Lower bounds from smaller clusters, for a biexciton with hole masses 10 and 2 and electron masses 10 and 1 in a plane

Four point charges move in a continuous plane, with H = Σ pᵢ²/2mᵢ + Σᵢ<ⱼ qᵢqⱼ/rᵢⱼ and ħ = 1. Particles 1 to 4 have charges +1, −1, +1, −1 and masses 10, 10, 2, 1. E is the bottom of the spectrum, at zero total momentum. Labels such as 12 name groups of particles. Bound E by splitting H.

Bounds are rounded outwards (lower ones down, upper ones up). Gaps, and percentages of them, come from the printed numbers.

If H is split into pieces, E is at least the sum of their ground energies. An attraction −g/r with kinetic energy νk²/2, where the momentum k is conjugate to the separation, has the ground energy −2g²/ν. An isolated pair has ν = 1/mᵢ + 1/mⱼ:
attracting pairs | g | ν | energy alone
12 | 1 | 0.2 | −10
14 | 1 | 1.1 | −20/11
23 | 1 | 0.6 | −10/3
34 | 1 | 1.5 | −4/3

Drop the repulsions (13, 24) and divide each particle's kinetic energy equally among its attractions. Rounded down, the pairs get ν₁₂ = 0.1; ν₁₄ = 0.55; ν₂₃ = 0.3; ν₃₄ = 0.75, so E ≥ −2[1/0.1 + 1/0.55 + 1/0.3 + 1/0.75] ≥ −32.970. Better, particle 1 gives all to 12; 2 gives all to 12; 3 gives all to 23; 4 gives 0.5 to 14 and 0.5 to 34. Then ν₁₂ = 0.2; ν₁₄ = ν₂₃ = ν₃₄ = 0.5, and E ≥ −2[1/0.2 + 3 × 1/0.5] = −22.000.

At zero total momentum p₁ can be eliminated, and any combination Σcₙpₙ with cⱼ − cᵢ = 1 (and c₁ = 0) is conjugate to the separation of i and j. A semidefinite program picks
k₁₂ = p₂ + 0.617p₃ + 0.444p₄, ν₁₂ = 0.1968
k₁₄ = 0.037p₂ + 0.155p₃ + p₄, ν₁₄ = 0.68
k₂₃ = −0.061p₂ + 0.939p₃ + 0.224p₄, ν₂₃ = 0.491
k₃₄ = −0.012p₂ − 0.315p₃ + 0.685p₄, ν₃₄ = 0.755
To three decimals, Σνk² is 0.2p₂² + 0.599p₃² + 1.098p₄² + 0.2p₂·p₃ + 0.199p₂·p₄ + 0.199p₃·p₄, and twice the kinetic energy is 0.2p₂² + 0.6p₃² + 1.1p₄² + 0.2p₂·p₃ + 0.2p₂·p₄ + 0.2p₃·p₄. Unrounded, the latter minus the former is positive semidefinite. So E ≥ −2[1/0.1968 + 1/0.68 + 1/0.491 + 1/0.755] ≥ −19.827.

A triple can also keep part of a repulsion. Each takes a positive part of the kinetic form, which fixes its three ν (rounded here, with their shares of the isolated values; the rest of each is spent in triples that lack that pair). Its energy is at least inf (hφ)/φ for its Hamiltonian h and any φ > 0 (Barta). Here log φ is a polynomial of 255 terms in compactified distances, and Bernstein expansions verify the infimum. With optimized shares:
124: potential −0.44/r₁₂ − 0.93/r₁₄ + 0.92/r₂₄, with ν₁₂ = 0.08809 (44%), ν₁₄ = 0.39229 (36%), ν₂₄ = 0.25754 (23%). Its pair 14 alone would have −4.409, and the triple is above −4.4777.
123: potential −0.56/r₁₂ − 0.93/r₂₃ + 0.95/r₁₃, with ν₁₂ = 0.1119 (56%), ν₂₃ = 0.3388 (56%), ν₁₃ = 0.2276 (38%). Its pair 12 alone would have −5.605, and the triple is above −5.6656.
234: potential −0.07/r₂₃ − 0.45/r₃₄ + 0.08/r₂₄, with ν₂₃ = 0.1368 (23%), ν₃₄ = 0.6200 (41%), ν₂₄ = 0.1972 (18%). Its pair 34 alone would have −0.6532, and the triple is above −0.6620.
134: potential −0.07/r₁₄ − 0.55/r₃₄ + 0.05/r₁₃, with ν₁₄ = 0.4100 (37%), ν₃₄ = 0.7847 (52%), ν₁₃ = 0.0686 (11%). Its pair 34 alone would have −0.7710, and the triple is above −0.8103.
So E ≥ −4.4777 − 5.6656 − 0.6620 − 0.8103 ≥ −11.616.

From above, 200 correlated Gaussians give E ≤ −11.333, in ball arithmetic. Relative to that energy:
pieces | E ≥ | gap | seconds
pairs, equal shares | −32.970 | 191% | –
pairs, tuned shares | −22.000 | 94% | –
pairs, mixed momenta | −19.827 | 75% | 0.03
triples | −11.616 | 2.5% | 170
Thus −11.616 ≤ E ≤ −11.333, from the row for triples. Triples close 97% of the gap that pairs leave.

The rest is uncertified. The triples' own trial energies add up to −11.491, so up to about 44% of their gap comes from bounding them, and the rest from the splitting. With the repulsions dropped, the best triples would give about −19.3. In the Gaussian state the repulsion is 0.227 (13) and 0.221 (24), or 5.3% of the pairs' gap of 8.494. Each triple's mean in that state exceeds its bound. The last column is the loss, relative to |E|, of the best splitting without that triple and its copies.
triple | mean | excess, over all copies | loss without it
124 | −4.3348 | 0.1429 | 13%
123 | −5.5818 | 0.0838 | 24%
234 | −0.6458 | 0.0162 | under 0.5%
134 | −0.7713 | 0.0390 | under 0.5%

The relaxations' optimal ⟨1/r⟩, beside the Gaussian state's:
pairs | coupling | pairs' optimum | triples' optimum | Gaussians
12 | −1 | 20.3 | 19 | 20.0
13 | +1 | dropped | 1.6 | 0.227
14 | −1 | 5.88 | 1.8 | 0.224
23 | −1 | 8.15 | 2.1 | 0.233
24 | +1 | dropped | 1.4 | 0.221
34 | −1 | 5.30 | 2.8 | 2.67